The four lowest ³P° levels of Fe²²⁺, by Lehmann's method

Fe²²⁺ has four electrons around a clamped point nucleus of charge Z = 26. In the continuum, H = Σᵢ(pᵢ²/2 − 26/rᵢ) + Σᵢ<ⱼ 1/rᵢⱼ hartree. The sector ³P° has spin 1, L = 1 and odd parity, with multiplets at E₁ ≤ E₂ ≤ …. Enclose E₁, E₂, E₃ and E₄.

Bounds and ranges are rounded outwards (lower ends down, upper ends up), with c and η rounded up. Gaps and the last table's ranges come from the printed numbers.

For a large nuclear charge Z, first-order perturbation theory gives:
order as Z → ∞ | configuration | energy | at Z = 26
1 | 1s²2s2p | −(5/4)Z² + 1.6241Z | −802.77
2 | 98.4% 1s²2s3p, 1.2% 1s²2p3d and 0.4% 1s²2p3s | −(85/72)Z² + 1.3217Z | −763.69
3 | 98.4% 1s²2p3s, 1.3% 1s²2p3d and 0.3% 1s²2s3p | −(85/72)Z² + 1.3699Z | −762.44
4 | 97.6% 1s²2p3d, 1.3% 1s²2s3p and 1.1% 1s²2p3s | −(85/72)Z² + 1.4228Z | −761.06
5 | 99.4% 1s²2s4p, 0.4% 1s²2p4d and 0.2% 1s²2p4s | −(37/32)Z² + 1.1966Z | −750.51

Lehmann's method needs a proved count of the ³P° levels below some ρ. Bazley's inequality 1/r₁₂ ≥ P(P r₁₂ P)⁻¹P gives solvable Hamiltonians below H, where P projects on pairs from a set of hydrogenic and compact Slater-type orbitals. All omitted orbitals of each l are lowered to the first of them (marked ≥) and feel no repulsion, so the lowest state that uses one is infinitely degenerate, and caps every bound.
orbitals | states | cap (core + omitted orbitals) | E₁ ≥ | E₂ ≥ | E₃ ≥ | E₄ ≥ | E₅ ≥
no repulsion | – | – | −845 | −798.056 | −798.056 | −798.056 | −781.625
1s–4s, 2p–4p, 3d–4d | 798 | ²S + ≥5p at −752.737 | −810.266 | −770.222 | −769.092 | −767.743 | −756.701
1s–4s, 2p–4p, 3d–4d + 2 compact | 1748 | ²S + ≥5p at −749.444 | −806.507 | −766.781 | −765.793 | −764.631 | −753.369
1s–5s, 2p–5p, 3d–4d + 5 compact | 8460 | ²P° + ≥5d at −747.110 | −805.154 | −765.678 | −764.575 | −763.615 | −752.305
1s–5s, 2p–5p, 3d–4d + 14 compact | 53810 | ²P° + ≥5d at −746.533 | −804.293 | −764.990 | −763.781 | −762.906 | −751.722

From above, 550 Gaussians exp(−Σ aᵢⱼ rᵢ·rⱼ) times one component of a vector u, with u linear in the rᵢ, projected on ³P°, give E₁ ≤ −803.7869, E₂ ≤ −764.455, E₃ ≤ −763.265 and E₄ ≤ −762.056. E₁ and E₂ are at least 38 apart; E₂ and E₃ are at least 0.67 apart; E₃ and E₄ are at least 0.35 apart; E₄ and E₅ are at least 10 apart. So exactly four levels lie below ρ = −751.722.

If (H − x)(H − ρ)/(H + c) is negative on a j-dimensional trial space, with H + c > 0, at least j levels lie between x and ρ. For normalized Ritz vectors ψᵢ with values Uᵢ, the inverse is needed only on Rᵢ = (H − Uᵢ)ψᵢ, and only from above (Goerisch). Split H into kinetic and potential energy, T + V. In this sector H ≥ −804.293, so a dilation gives 0.8T + V ≥ −804.293/0.8. Hence H + c ≥ 0.2(T + 400) for c = 1086 ≥ 0.2 × 400 + 804.293/0.8. Heat kernels then give a matrix η ≥ ⟨Rᵢ,(T + 400)⁻¹Rⱼ⟩. As (ρ + c)/0.2 ≤ 1680, level i loses about 1680ηᵢᵢ/(ρ − Uᵢ) while that is well below the spacings. Otherwise a higher vector's loss can drag down the levels beneath it. The proved bounds solve the whole 4×4 problem, in ball arithmetic.
30 Gaussians (6.6 s): U = −802.176, −763.215, −760.935, −750.071. The last isn't below ρ, so this count gives no lower bound.
90 Gaussians (29 s):
  U₁ = −803.554, ‖R₁‖² = 39500, η₁₁ = 0.189, proved E₁ ≥ −849.7
  U₂ = −764.110, ‖R₂‖² = 53000, η₂₂ = 0.256, proved E₂ ≥ −810.4
  U₃ = −763.053, ‖R₃‖² = 38800, η₃₃ = 0.188, proved E₃ ≥ −794.6
  U₄ = −761.109, ‖R₄‖² = 64000, η₄₄ = 0.679, proved E₄ ≥ −787.3
250 Gaussians (170 s):
  U₁ = −803.771, ‖R₁‖² = 15800, η₁₁ = 0.0156, proved E₁ ≥ −804.275
  U₂ = −764.434, ‖R₂‖² = 15300, η₂₂ = 0.0211, proved E₂ ≥ −771.12
  U₃ = −763.242, ‖R₃‖² = 16300, η₃₃ = 0.0221, proved E₃ ≥ −767.13
  U₄ = −761.993, ‖R₄‖² = 21800, η₄₄ = 0.0566, proved E₄ ≥ −766.29
550 Gaussians (930 s):
  U₁ = −803.7869, ‖R₁‖² = 5740, loss ≈ 1680 × 0.00216/52.1 = 0.070, proved E₁ ≥ −803.8562
  U₂ = −764.455, ‖R₂‖² = 6350, loss ≈ 1680 × 0.00316/12.7 = 0.42, proved E₂ ≥ −764.873
  U₃ = −763.265, ‖R₃‖² = 5980, loss ≈ 1680 × 0.00343/11.5 = 0.50, proved E₃ ≥ −763.800
  U₄ = −762.056, ‖R₄‖² = 7230, loss ≈ 1680 × 0.00819/10.3 = 1.3, proved E₄ ≥ −763.34

Lower bounds with 550 Gaussians, and gaps relative to binding energies of about 69.5, 30.1, 28.9 and 27.7:
method | E₁ | E₂ | E₃ | E₄
comparison Hamiltonian | −804.293 (0.73%) | −764.990 (1.8%) | −763.781 (1.8%) | −762.906 (3.1%)
Lehmann without the weight 1/(H + c) | −1469 (957%) | −1281 (1700%) | −1258 (1700%) | −914 (549%)
one vector, ρ = the next comparison level | −803.8758 (0.13%) | −771.78 (24%) | −777.9 (51%) | −763.38 (4.8%)
one vector, ρ = the bound just proved for the level above | no bound | no bound | no bound | −763.38 (4.8%)
all four vectors together | −803.8562 (0.10%) | −764.873 (1.4%) | −763.800 (1.9%) | −763.34 (4.6%)
For E₁, moving ρ from −764.990 to −751.722 by including the higher vectors narrows the gap by a factor of 1.3.

The ³P° continuum starts at the lowest ²S level of Fe²³⁺, which a separate calculation puts in [−734.317, −734.315]. The best enclosures follow, with each binding energy also written as 264.5/ν². The last two columns are the trial states', and uncertified.
i | Eᵢ | Eᵢ − E₁ | binding | ν | ⟨Σrᵢ⟩ | repulsion
1 | [−803.8562, −803.7869] | 0 | [69.469, 69.542] | [1.9502, 1.9513] | 0.571 | 40.19
2 | [−764.873, −764.455] | [38.91, 39.41] | [30.13, 30.56] | [2.941, 2.963] | 0.889 | 32.83
3 | [−763.781, −763.265] | [40.00, 40.60] | [28.94, 29.47] | [2.995, 3.024] | 0.886 | 33.95
4 | [−762.906, −762.056] | [40.88, 41.81] | [27.73, 28.60] | [3.041, 3.089] | 0.780 | 34.98